Sturmian bounds for HeH₄⁵⁺ as a piece of the face-centred cubic lattice

Nuclei 1–5, of charges 1, 1, 2, 1, 1, are fixed at (0,0,1), (1,0,0), (2,0,1), (2,1,0) and (3,1,1), in units of 1.5/√2. An electron in ℝ³, at distances r₁, …, r₅ from them, has H = −½Δ − 1/r₁ − 1/r₂ − 2/r₃ − 1/r₄ − 1/r₅ in atomic units. We enclose its ground energy E.

Bounds are rounded outwards (lower ones down, upper ones up), and the ratios Mv/v up for E's lower bound and down for its upper one. Gaps and percentages of −E come from the printed bounds.

The point group is C₁, and no two sites are equivalent. The table gives the distances Rᵢⱼ, the potential of the other charges Zⱼ, and ⟨H⟩ (rounded up) in each nucleus's own 1s orbital. Distances, overlaps and matrices are shown rounded, but used unrounded.
site | to 1 | to 2 | to 3 | to 4 | to 5 | Σ Zⱼ/Rᵢⱼ | 1s energy
1 | 0 | 1.5 | 2.12 | 2.60 | 3.35 | 2.29 | −2.65
2 | 1.5 | 0 | 1.5 | 1.5 | 2.60 | 3.05 | −3.21
3 | 2.12 | 1.5 | 0 | 1.5 | 1.5 | 2.47 | −4.45
4 | 2.60 | 1.5 | 1.5 | 0 | 1.5 | 3.05 | −3.21
5 | 3.35 | 2.60 | 1.5 | 1.5 | 0 | 2.68 | −2.92
Site 3 gives E ≤ −4.45, and merging all 6 units of charge gives E ≥ −18.

In the inner product of −½Δ + k²/2, k/rᵢ = Σₙ Pᵢₙ/n, where Pᵢₙ projects on the n² Sturmians of shell n about site i (hydrogen orbitals, all with exponent k). So H ≥ −k²/2 exactly when K = Σ ZᵢPᵢₙ/n is at most k (Birman–Schwinger). Past shell N, replacing 1/n by 1/(N+1) raises K and gives a lower bound on E, while replacing it by 0 gives an upper bound. As Σₙ Pᵢₙ = 1, either leaves a finite matrix.

For N = 1, K ≤ 3 + ½Σ ZᵢPᵢ₁, and that sum's nonzero eigenvalues are those of Mᵢⱼ = S(Rᵢⱼ)Zⱼ, with the overlap S(R) = (1+kR)e^(−kR). For a positive v, the top one lies between the least and greatest (Mv)ᵢ/vᵢ (Collatz–Wielandt). At k = 4.1, S(1.5) = 0.015, S(2.12) = 0.0016 and the rest are under 0.0005. Here are M and a v:
M | 1 | 2 | 3 | 4 | 5 | v | Mv/v
1 | 1 | 0.015 | 0.003 | <0.001 | <0.001 | 1 | 1.019
2 | 0.015 | 1 | 0.031 | 0.015 | <0.001 | 1 | 1.062
3 | 0.002 | 0.015 | 2 | 0.015 | 0.015 | 1 | 2.048
4 | <0.001 | 0.015 | 0.031 | 1 | 0.015 | 1 | 1.062
5 | <0.001 | <0.001 | 0.031 | 0.015 | 1 | 1 | 1.047
So K ≤ 3 + 2.048/2 ≤ 4.1, and E ≥ −8.405.
For the upper bound, K ≥ Σ ZᵢPᵢ₁. At k = 2.15, S(1.5) = 0.168, S(2.12) = 0.058, S(2.60) = 0.025 and S(3.35) = 0.0061. Here are M and a v:
M | 1 | 2 | 3 | 4 | 5 | v | Mv/v
1 | 1 | 0.168 | 0.116 | 0.025 | 0.006 | 0 | –
2 | 0.168 | 1 | 0.336 | 0.168 | 0.025 | 1 | 2.200
3 | 0.058 | 0.168 | 2 | 0.168 | 0.168 | 3 | 2.167
4 | 0.025 | 0.168 | 0.336 | 1 | 0.168 | 1 | 2.343
5 | 0.006 | 0.025 | 0.336 | 0.168 | 1 | 1 | 2.200
So K reaches 2.167 ≥ 2.15, and E ≤ −2.31125.

More shells, with k tuned, give these bounds in interval arithmetic.
N | functions | tail 6/(N+1) | lower | upper | gap/(−E) | time
1 | 5 | 3 | −8.01 | −2.37 | 124% | 30 ms
2 | 25 | 2 | −5.65 | −3.20 | 54% | 20 ms
3 | 70 | 3/2 | −4.92 | −3.92 | 22% | 30 ms
4 | 150 | 6/5 | −4.72 | −4.29 | 9.5% | 60 ms
6 | 455 | 6/7 | −4.62 | −4.49 | 2.9% | 0.2 s
8 | 1020 | 2/3 | −4.591 | −4.532 | 1.3% | 1.2 s
10 | 1925 | 6/11 | −4.581 | −4.548 | 0.73% | 4.3 s
From N = 6 to 10 the gap falls like N^−2.7. The upper bound passes site 3's −4.45 by N = 6. An uncertified Ritz calculation in 260 Gaussians gives −4.568.

A cut only misprices the weight beyond it. Here, uncertified, are the N = 10 trial state's weights ⟨Pᵢₙ⟩ in percent, the Gaussians' ⟨1/rᵢ⟩ = −∂E/∂Zᵢ, and the same derivative of the N = 2 lower bound.
site | n=1 | 2 | 3 | 4 | 5 | 6 | n>6 | ⟨1/rᵢ⟩ | at N=2
1 | 0.5 | 3.5 | 14.9 | 30.0 | 25.6 | 9.6 | 15.9 | 0.486 | 1.06
2 | 5.9 | 19.9 | 34.7 | 22.7 | 6.2 | 3.4 | 7.2 | 0.751 | 1.10
3 | 75.7 | 19.4 | 4.0 | 0.5 | 0.1 | 0.1 | 0.2 | 1.88 | 3.15
4 | 6.9 | 22.4 | 35.6 | 19.6 | 4.9 | 3.4 | 7.2 | 0.781 | 1.11
5 | 3.6 | 16.1 | 34.6 | 27.2 | 7.8 | 3.4 | 7.3 | 0.692 | 1.10
So ⟨−½Δ⟩ ≈ −4.568 + 0.486 + 0.751 + 2×1.88 + 0.781 + 0.692 ≈ 1.9. Cutting only some sites from 6 shells to 2 drops the lower bound from −4.617 to −4.893 for {1} (6.1% of −E), −4.770 for {5} (3.4%), −4.758 for {2} (3.1%), −4.750 for {4} (2.9%) and −4.623 for {3} (0.13%).

Changing the charge of {2}, at N = 6:
charge | E
0.25 | [−4.09, −3.96]
0.5 | [−4.26, −4.13]
0.75 | [−4.44, −4.31]
1 | [−4.62, −4.49]
1.25 | [−4.81, −4.68]
1.5 | [−5.02, −4.89]
E is concave in it, with slope −⟨1/r₂⟩. So the chords from 1 to 0.25 and 1.5 prove 0.53 ≤ ⟨1/r₂⟩ ≤ 1.06.